Effective mass along ∇y from the ground state's density, in a body-centred orthorhombic lattice with space group Imm2

In the infinite continuum, H = −∇² + (∇²√ρ)/√ρ has ground state √ρ, where

ρ = 1 + 0.3 C₁ + 0.4 C₂ + 0.2 C₃
C₁ = cos x cos y
C₂ = cos x cos z
C₃ = cos y sin z

The coordinates are the phases of the reciprocal basis vectors, in which ∇² = ∂x² + 1.5∂y² + 2∂z². For small k along ∇y the lowest band is φ|k|². Bound φ = m/m*, which is also a mean-field condensate's superfluid fraction at this density.

Bounds are rounded outwards (lower ones down, upper ones up). Percentages come from the printed numbers.

For periodic u, the state √ρ exp(iκ(y + u)) has energy κ²J, where J = ⟨ρ|∇(y + u)|²⟩ is a mean over the cell. The best u is exact to order κ², so φ = min J/1.5. Subdividing the cell proves 0.25 ≤ ρ ≤ 1.75, so φ ≥ 0.25. By Cauchy–Schwarz, any conserved current also gives a lower bound. A uniform one gives φ ≥ 1/⟨1/ρ⟩ ≥ 0.91, and straight streamlines (Leggett) the mean of each line's harmonic mean, φ ≥ 0.96. At fixed y, ρ averages to 1, so no u(y) improves on φ ≤ 1.

Any u has a residual r = ∇·ρ∇(y + u), and correcting it would lower J by exactly ⟨r (−∇·ρ∇)⁻¹ r⟩. Replacing ρ there by its extremes puts the minimum between J − R/0.25 and J − R/1.75, where R = ⟨r (−∇²)⁻¹ r⟩. These nine waves are needed, with −∇²f = tf:

wave | t | mean square
f₁ = cos x sin y | 2.5 | 1/4
f₂ = sin y sin z | 3.5 | 1/4
f₃ = sin y cos z | 3.5 | 1/4
f₄ = sin 2y | 6 | 1/2
f₅ = cos 2x sin y cos z | 7.5 | 1/8
f₆ = cos x sin 2y sin z | 9 | 1/8
f₇ = cos 2x sin 2y | 10 | 1/4
f₈ = cos x sin y sin 2z | 10.5 | 1/8
f₉ = sin 2y cos 2z | 14 | 1/4

∇y·∇C₁ = −1.5 f₁, ∇y·∇C₂ = 0 and ∇y·∇C₃ = −1.5 f₂. So u = 0 has r = −0.45 f₁ − 0.3 f₂ and R = 0.45²×(1/4)/2.5 + 0.3²×(1/4)/3.5 ≈ 0.02668, giving 0.928 ≤ φ ≤ 0.990, which gains nothing from below. Next vary u in f₁ and f₂.

−∇·(C₁∇f₁) = (3/4) f₄ + (5/4) f₇
−∇·(C₂∇f₁) = (3/4) f₃ + (7/4) f₅
−∇·(C₃∇f₁) = 2 f₆
−∇·(C₁∇f₂) = (5/2) f₆
−∇·(C₂∇f₂) = (11/4) f₈
−∇·(C₃∇f₂) = (3/4) f₄ − (7/4) f₉

With coefficients c₁ and c₂, J = 1.5 + 0.225 c₁ + 0.15 c₂ + 0.625 c₁² + 0.875 c₂². Near its minimum, u = −0.18 f₁ − 0.09 f₂ has J ≈ 1.47334 and
r = 0.015 f₂ + 0.054 f₃ + 0.054 f₄ + 0.126 f₅ + 0.1395 f₆ + 0.0675 f₇ + 0.099 f₈ − 0.0315 f₉.
Then R ≈ 0.00125 (its largest parts being 22% from f₆, 21% from f₅ and 19% from f₄), so 0.9788 ≤ φ ≤ 0.9818. The best u has the symmetry of ∇y·∇ρ, and all such waves up to a cutoff give:

symmetrized waves in u | J/1.5 ≤ | φ ≥ | φ ≤ | width/(1 − φ) | time
3 with t ≤ 3.5 | 0.9821 | 0.9793 | 0.9817 | 13% | 3 ms
8 with t ≤ 9 | 0.98153 | 0.98067 | 0.98141 | 3.9% | 0.9 ms
19 with t ≤ 17 | 0.981295 | 0.981205 | 0.981282 | 0.41% | 1 ms
42 with t ≤ 28 | 0.9812674 | 0.9812595 | 0.9812663 | 0.036% | 1 ms
93 with t ≤ 46.5 | 0.98126468 | 0.98126415 | 0.98126460 | 0.0024% | 3 ms

So 1.01909311 ≤ m*/m ≤ 1.01909359. Second order in ρ − 1 gives 1 − 0.02668/1.5, which is provably too high, by about 5.1% of 1 − φ. Along ∇x, φ lies in [0.9765, 0.9766], so that direction is heavier. Along ∇z, φ lies in [0.9659, 0.9660], so that direction is heavier.

Changing the modulation gives:

ρ | second order | certified φ
1 + 0.15 C₁ + 0.2 C₂ + 0.1 C₃ | 0.9956 | [0.9955, 0.9956]
1 + 0.4 C₂ + 0.2 C₃ | 0.9957 | [0.9956, 0.9957]
1 + 0.3 C₁ + 0.2 C₃ | 0.9822 | [0.9817, 0.9818]
1 + 0.3 C₁ + 0.4 C₂ | 0.9865 | [0.9859, 0.9860]